Building Bazley's bound for ¹A₁′, ³A₂″ and ³E′ in two electrons on five charges 5/4 (trigonal bipyramid, R = 1.5 bohr)

Two electrons move in the continuum around fixed point charges: X(1) and X(2) are the poles of a trigonal bipyramid with every edge R, and X(3), X(4) and X(5) go round its equator, where R = 1.5. In atomic units Ĥ = h₁ + h₂ + 1/r₁₂, with h = −∇²/2 − (5/4)/r_X(1) − (5/4)/r_X(2) − (5/4)/r_X(3) − (5/4)/r_X(4) − (5/4)/r_X(5). Energies omit the Coulomb energy among the centres, 9·(25/16)/1.5 + (25/16)/2.449 ≈ 10.013. The point group is D3h, with X(1) at (0, 0, 1.22) and X(3) at (0.87, 0, 0) and the others placed by symmetry. In each of the sectors ¹A₁′ (totally symmetric), ³A₂″ (transforming like z) and ³E′ (transforming like x), the levels are E₀ ≤ E₁ ≤ …, with each multiplet counted once. Which configurations carry the lower bound on E₀?

Bounds are rounded outwards (lower ones down, upper ones up). Gaps and percentages come from the printed numbers.

The states of h below −0.93 are counted by the eigenvalues above 1 of its Birman–Schwinger kernel. Expanding that in 1425 Sturmians, with a bound on the rest, shows that eigenvalue number 30 is at most 0.955, so there are only 29: 6×a₁′ + 4×a₂″ + 6×e′ + 3×e″ + a₂′. Gaussian orbitals |i⟩ approximate those, and 2×a₁′ + e″ + e′ more, marked °, allow for correlation. Bounds on their residuals prove h ≥ Σ eᵢ|i⟩⟨i| − 0.93(1 − P), where P projects on all 35. These are the main ones used below, with their radius about the centre of charge, their mean inverse distance from each kind of centre (which shows where they sit) and their e:

orbital | √⟨r²⟩ | ⟨1/r_X(1)⟩ | ⟨1/r_X(3)⟩ | e
1a₁′ | 1.04 | 0.82 | 1.02 | −4.707
1a₂″ | 1.43 | 1.05 | 0.69 | −3.491
1e′ | 1.36 | 0.63 | 0.96 | −3.282
2a₁′ | 1.73 | 0.94 | 0.67 | −2.575
3a₁′ | 2.2 | 0.52 | 0.57 | −2.151
1e″ | 2.1 | 0.56 | 0.54 | −1.962
2e′ | 2.1 | 0.48 | 0.61 | −1.943
2a₂″ | 2.9 | 0.48 | 0.41 | −1.671
3e′ | 2.9 | 0.39 | 0.47 | −1.634
3a₂″ | 2.7 | 0.50 | 0.43 | −1.325
4a₁′ | 3.6 | 0.41 | 0.36 | −1.323
5a₁′ | 3.7 | 0.34 | 0.37 | −1.224
7a₁′° | 2.7 | 0.77 | 0.63 | −0.675
8a₁′° | 2.7 | 0.75 | 0.73 | −0.560

Without repulsion a configuration has its bare energy, the sum of its e. A state with an electron outside P is only known to lie above −4.707 − 0.93 = −5.637, a ceiling on every bound from these orbitals. Bazley's projection restores part of the repulsion: by Cauchy–Schwarz, 1/r₁₂ is at least the operator that is (Q r₁₂ Q)⁻¹ on a set Q of configurations and 0 elsewhere, so that replacement lowers every level. A bound is set either by an eigenvalue of the matrix inside Q or by something left outside. Q starts from the lowest configuration. Each later step adds the lowest one outside if that holds the bound down, and otherwise the one that gains most at that step. The first few give a certificate: with their bare energies D on a diagonal and a rounded matrix M ≥ Q r₁₂ Q, completing squares in D + M⁻¹ − x leaves as many negative ones as there are eigenvalues below x. That is done with the exact M⁻¹ and shown rounded, without terms under 0.0005, and rounding M and x can leave it a little below the table's row for the same configurations. The conclusions use each table's last row, and not these short certificates.

¹A₁′ has 8·9/2 (a₁′⊗a₁′) + 4·5/2 (a₂″⊗a₂″) + 7·8/2 (e′⊗e′) + 4·5/2 (e″⊗e″) + 1·2/2 (a₂′⊗a₂′) = 85 configurations. From above, 64 correlated Gaussians give −8.5386, which leaves 0.8754 to recover from bare (1a₁′)².

added to Q | its bare energy | bound set by | E₀ ≥ | recovered
(1a₁′)² | −4.707 − 4.707 = −9.414 | Q's matrix | −8.674 | 84.5%
(1e′)² | −3.282 − 3.282 = −6.564 | Q's matrix | −8.651 | 87.2%
(1a₂″)² | −3.491 − 3.491 = −6.982 | Q's matrix | −8.636 | 88.9%
1a₁′ 3a₁′ | −4.707 − 2.151 = −6.858 | Q's matrix | −8.622 | 90.5%
1a₁′ 2a₁′ | −4.707 − 2.575 = −7.282 | Q's matrix | −8.615 | 91.3%
1e′ 3e′ | −3.282 − 1.634 = −4.916 | Q's matrix | −8.611 | 91.7%
1a₁′ 7a₁′° | −4.707 − 0.675 = −5.382 | Q's matrix | −8.608 | 92.1%
all 85 |  | Q's matrix | −8.579 | 95.4%

For the first three, with x = −8.638:

rows of M | rows of M⁻¹, to four decimals | diagonal of D + M⁻¹ − x
1.353  −0.301  −0.240 | 0.7898  0.1438  0.1057 | 0.0138
−0.301  1.669  −0.021 | 0.1438  0.6254  0.0261 | 2.6994
−0.240  −0.021  1.822 | 0.1057  0.0261  0.5631 | 2.2191

The quadratic form is about 2.699(v₂ + 0.053v₁ + 0.010v₃)² + 2.219(v₃ + 0.047v₁)² + 0.0013v₁². Outside Q nothing is below 1a₁′ 2a₁′ at −7.282, so E₀ ≥ −8.638, against the table's −8.636.

³A₂″ has 8·4 (a₁′⊗a₂″) + 7·4 (e′⊗e″) = 60 configurations. From above, 64 correlated Gaussians give −7.6101, which leaves 0.5879 to recover from bare 1a₁′ 1a₂″.

added to Q | its bare energy | bound set by | E₀ ≥ | recovered
1a₁′ 1a₂″ | −4.707 − 3.491 = −8.198 | Q's matrix | −7.667 | 90.3%
1a₂″ 2a₁′ | −3.491 − 2.575 = −6.066 | Q's matrix | −7.651 | 93.0%
1a₁′ 2a₂″ | −4.707 − 1.671 = −6.378 | Q's matrix | −7.645 | 94.1%
1e′ 1e″ | −3.282 − 1.962 = −5.244 | Q's matrix | −7.641 | 94.7%
1a₂″ 3a₁′ | −3.491 − 2.151 = −5.642 | Q's matrix | −7.639 | 95.1%
1a₂″ 4a₁′ | −3.491 − 1.323 = −4.814 | Q's matrix | −7.637 | 95.4%
1a₂″ 7a₁′° | −3.491 − 0.675 = −4.166 | Q's matrix | −7.635 | 95.8%
all 60 |  | Q's matrix | −7.626 | 97.3%

For the first three, with x = −7.646:

rows of M | rows of M⁻¹, to four decimals | diagonal of D + M⁻¹ − x
1.882  −0.414  −0.278 | 0.5583  0.0895  0.0491 | 0.0063
−0.414  2.501  0.149 | 0.0895  0.4154  −0.0128 | 1.9954
−0.278  0.149  2.891 | 0.0491  −0.0128  0.3513 | 1.6193

The quadratic form is about 1.995(v₂ + 0.045v₁ − 0.006v₃)² + 1.619(v₃ + 0.031v₁)² + 0.0007v₁². Outside Q nothing is below 1a₁′ 3a₂″ at −6.032, so E₀ ≥ −7.646, against the table's −7.645.

³E′ has 8·7 (a₁′⊗e′) + 4·4 (a₂″⊗e″) + 7·6/2 (e′⊗e′) + 7·1 (e′⊗a₂′) + 4·3/2 (e″⊗e″) = 106 configurations. From above, 64 correlated Gaussians give −7.3712, which leaves 0.6178 to recover from bare 1a₁′ 1e′.

added to Q | its bare energy | bound set by | E₀ ≥ | recovered
1a₁′ 1e′ | −4.707 − 3.282 = −7.989 | Q's matrix | −7.432 | 90.2%
1e′ 3a₁′ | −3.282 − 2.151 = −5.433 | Q's matrix | −7.421 | 91.9%
1a₁′ 3e′ | −4.707 − 1.634 = −6.341 | Q's matrix | −7.415 | 92.9%
1e′ 2e′ | −3.282 − 1.943 = −5.225 | Q's matrix | −7.411 | 93.6%
1a₂″ 1e″ | −3.491 − 1.962 = −5.453 | Q's matrix | −7.408 | 94.0%
1e′ 5a₁′ | −3.282 − 1.224 = −4.506 | Q's matrix | −7.406 | 94.4%
1e′ 8a₁′° | −3.282 − 0.560 = −3.842 | Q's matrix | −7.404 | 94.7%
all 106 |  | Q's matrix | −7.390 | 97.0%

For the first three, with x = −7.416:

rows of M | rows of M⁻¹, to four decimals | diagonal of D + M⁻¹ − x
1.795  −0.329  −0.283 | 0.5784  0.0711  0.0522 | 0.0054
−0.329  2.526  0.204 | 0.0711  0.4069  −0.0220 | 2.3899
−0.283  0.204  2.859 | 0.0522  −0.0220  0.3565 | 1.4315

The quadratic form is about 2.390(v₂ + 0.030v₁ − 0.009v₃)² + 1.431(v₃ + 0.037v₁)² + 0.0013v₁². Outside Q nothing is below 1a₁′ 2e′ at −6.650, so E₀ ≥ −7.416, against the table's −7.415.

Taking out of the full Q every configuration with an orbital of one symmetry lowers the bounds by:

orbitals | ¹A₁′ | ³A₂″ | ³E′
a₁′ | 0.835 (to bare (1a₁′)²) | 0.572 (to bare 1a₁′ 1a₂″) | 0.599 (to bare 1a₁′ 1e′)
e′ | 0.031 | 0.007 | 0.599 (to bare 1a₁′ 1e′)
a₂″ | 0.017 | 0.572 (to bare 1a₁′ 1a₂″) | 0.004
e″ | 0.002 | 0.007 | 0.004
a₂′ | under 0.001 | unused | under 0.001

The full bounds took 40 s. In the vector that attains each (uncertified), the slack comes from the projected repulsion and from replacing h by e. Those two parts reach from the unrounded bound up to that vector's own true energy, and so need not add up to the gap to the Gaussians' upper bound. That gap is also given relative to the ionization energy (the ion's ground energy, from a separate trial function, less this level's upper bound: −4.706 + 8.538 = 3.832 for ¹A₁′, −4.706 + 7.610 = 2.904 for ³A₂″, −4.706 + 7.371 = 2.665 for ³E′).

sector | leading weights | true − projected repulsion | ⟨h₁ + h₂⟩ − bare | gap
¹A₁′ | (1a₁′)² 0.986, (1e′)² 0.0036, 1a₁′ 3a₁′ 0.0033 | 0.8446 − 0.7977 = 0.0469 | 0.0031 | 0.0404 (1.1%)
³A₂″ | 1a₁′ 1a₂″ 0.994, 1a₂″ 2a₁′ 0.0027, 1a₁′ 2a₂″ 0.0012 | 0.5760 − 0.5604 = 0.0156 | 0.0025 | 0.0159 (0.55%)
³E′ | 1a₁′ 1e′ 0.994, 1a₁′ 3e′ 0.0019, 1e′ 3a₁′ 0.0013 | 0.6054 − 0.5877 = 0.0177 | 0.0030 | 0.0188 (0.71%)